Anticommutation bounds for the Γ model on a 9-site fragment of the honeycomb lattice

With Pauli matrices X, Y, Z on 9 sites, H is the sum of
−YᵢZⱼ − ZᵢYⱼ on i–j = 1–2, 3–6, 4–7, 8–9
−XᵢZⱼ − ZᵢXⱼ on i–j = 4–5, 6–7
−XᵢYⱼ − YᵢXⱼ on i–j = 1–3, 2–4, 5–8
Bound its lowest eigenvalue E₀.

Bounds, including those on the stars' eigenvalues, are rounded outwards (lower ones down, upper ones up). Percentages come from the printed bounds.

The 18 terms alone give E₀ ≥ −18×1 = −18. If strings P anticommute in pairs, (Σ cP)² = Σ c². Split H into such groups, and add up their minima:
  −Y₁Z₂ − X₁Y₃ ≥ −√2
  −Z₁Y₂ − Y₁X₃ ≥ −√2
  −Y₃Z₆ − X₆Z₇ ≥ −√2
  −Z₃Y₆ − Z₆X₇ ≥ −√2
  −Y₄Z₇ − Z₄X₅ − Y₂X₄ ≥ −√3
  −Z₄Y₇ − X₄Z₅ − X₂Y₄ ≥ −√3
  −Y₈Z₉ − Y₅X₈ ≥ −√2
  −Z₈Y₉ − X₅Y₈ ≥ −√2
So E₀ ≥ −6×√2 − 2×√3 ≥ −11.950.

Or split H into stars, each with half of each of one site's bonds. Their lowest eigenvalues are at least −1.367 for {1,2,3,5,6,7,8}, −1.708 for {4} and −1 for {9}, so E₀ ≥ −12.277.

From above, take a stabilizer state with Y₈Z₉ = Z₈Y₉ = X₆Z₇ = Z₆X₇ = X₁Y₃ = Y₁X₃ = X₂Y₄ = Y₂X₄ = +1. The other 10 terms average 0, as each anticommutes with one of these (Y₁Z₂ with X₁Y₃, Z₁Y₂ with X₁Y₃, Y₃Z₆ with X₆Z₇, Z₃Y₆ with X₆Z₇, Y₄Z₇ with Z₆X₇, Z₄Y₇ with X₆Z₇, X₄Z₅ with X₂Y₄, Z₄X₅ with X₂Y₄, …). So E₀ ≤ −8×1 = −8.

Diagonalization certifies −10.62056 ≤ E₀ ≤ −10.62055. Relative to that upper bound, the groups are 13% off, the stars 16% and the stabilizer state 25%. A moment bound minimizes ⟨H⟩ requiring only ⟨O†O⟩ ≥ 0, for O in the span of 1 and:
  the 27 single Paulis (324 moments after symmetry): no gain over −18
  the 18 terms, knowing only which anticommute (Lovász): E₀ ≥ −11.950, 13% off
  the terms, with their true products (141 moments): E₀ ≥ −11.950, 13% off
  + all strings on a site or bond (2430 moments, 6 s): E₀ ≥ −11.050, 4.0% off
  + products of touching terms (3421 moments, 11 s): E₀ ≥ −10.869, 2.3% off

Uncertified means of each type of term:
term | Lovász | last relaxation | a ground state
YZ | 0.674 | 0.677 | 0.672
ZY | 0.674 | 0.597 | 0.588
XZ | 0.642 | 0.597 | 0.586
ZX | 0.642 | 0.658 | 0.647
XY | 0.664 | 0.569 | 0.542
YX | 0.664 | 0.519 | 0.497